Intermediate Hamiltonians for a charge screened by an exponential cloud

In the continuum in three dimensions, H = −½∇² + V(r) in atomic units, with V(r) = −(1/r + 0.05)e^(−0.1r). Bound the lowest level E with ℓ = 2, by splitting off a solvable Coulomb Hamiltonian H₀ and projecting the rest on N functions. Errors, in brackets, are relative to the binding energy.

Bounds are rounded outwards (lower ones down, upper ones up), and the Sturmians' κ and Z in the safe direction. Errors come from the printed numbers.

Write H = H₀ + W with W > 0. By Cauchy–Schwarz, W ≥ Σ|i⟩(B⁻¹)ᵢⱼ⟨j| for any N functions, where Bᵢⱼ = ⟨i|1/W|j⟩. Bazley takes H₀'s lowest eigenstates, so the levels are bounded below by those of an N×N matrix, but capped at the first level of H₀ that is left out. Ritz's upper bound uses ⟨i|W|j⟩ in place of B⁻¹. Integrals and eigenvalues are enclosed in interval arithmetic, and errors are measured from the middle of a validated node count's interval. The tables give that matrix's lowest eigenvalue, the cap, and the resulting bounds.

For ℓ = 2, −0.01174107 < E < −0.01174106. The base potential −1/r leaves W = 1/r + (−1/r − 0.05)e^(−0.1r). H₀'s levels begin −1/18, −1/32 and −0.02, and its first two reduced radial functions are r³e^(−r/3) and (1 − r/12)r³e^(−r/4). In the first, ⟨1/W⟩ ≈ 22.70918, whose inverse 0.0440351 replaces ⟨W⟩ ≈ 0.0442779. For N = 2, with normalized functions, B ≈ [[22.7091767, −1.61223490], [−1.61223490, 28.5871566]] and B⁻¹ ≈ [[0.044212083, 0.0024934366], [0.0024934366, 0.035121367]].
N | matrix's lowest | cap | lower | Ritz
1 | −0.011520 | −1/32 | −0.0313 (167%) | −0.01127 (4.0%)
2 | −0.011741680 | −0.02 | −0.0200 (70%) | −0.011727 (0.12%)
3 | −0.01174289 | −1/72 | −0.0139 (18%) | −0.0117339 (0.061%)
4 | −0.01174301 | −1/98 | −0.0117431 (0.017%) | −0.0117362 (0.041%)
6 | −0.01174292 | −1/162 | −0.0117430 (0.016%) | −0.0117378 (0.028%)
The cap sets the lower bound on E at N = 1, 2 and 3.

Bound Coulomb states are not complete, but the Sturmians Sₙ, which are r³ e^(−κr) times Laguerre polynomials orthonormal in the weight 1/r, are. With a base −Z/r, they make H₀ + ½κ² diagonal, with entries κ(n + 3) − Z for n = 0, 1, …. Projecting W on Sₙ/r then proves E ≥ −½κ² if that diagonal plus B⁻¹ is positive, and no omitted entry is negative. Any Z ≥ 1 keeps W positive, and Z is taken about as large as the omitted entries allow. The Ritz column uses its own κ, at which −½κ² is its result. For N = 1, κ = 0.25 and Z = 1 give the entries −0.25 and 0, and B⁻¹ ≈ 0.443211 lifts the first to 0.19. For N = 2, κ = 0.2 and Z = 1 give the entries −0.4, −0.2 and 0. Then B ≈ [[1.89862, 0.571400], [0.571400, 1.94790]], and the sum [[0.177699, −0.169463], [−0.169463, 0.363084]] has determinant 0.036.
N | κ | Z | lower | Sturmian Ritz | time
1 | 0.25 | 1 | −0.0313 (167%) | none found | 40 ms
2 | 0.2 | 1 | −0.0200 (70%) | none found | 0.1 s
3 | 0.167 | 1 | −0.0140 (19%) | −0.0068 (42%) | 0.2 s
4 | 0.1544 | 1.08 | −0.01192 (1.5%) | −0.0105 (11%) | 0.2 s
6 | 0.15331 | 1.37 | −0.011752 (0.093%) | −0.01162 (1.0%) | 0.4 s
From below, these Sturmians don't beat the best result with six bound states.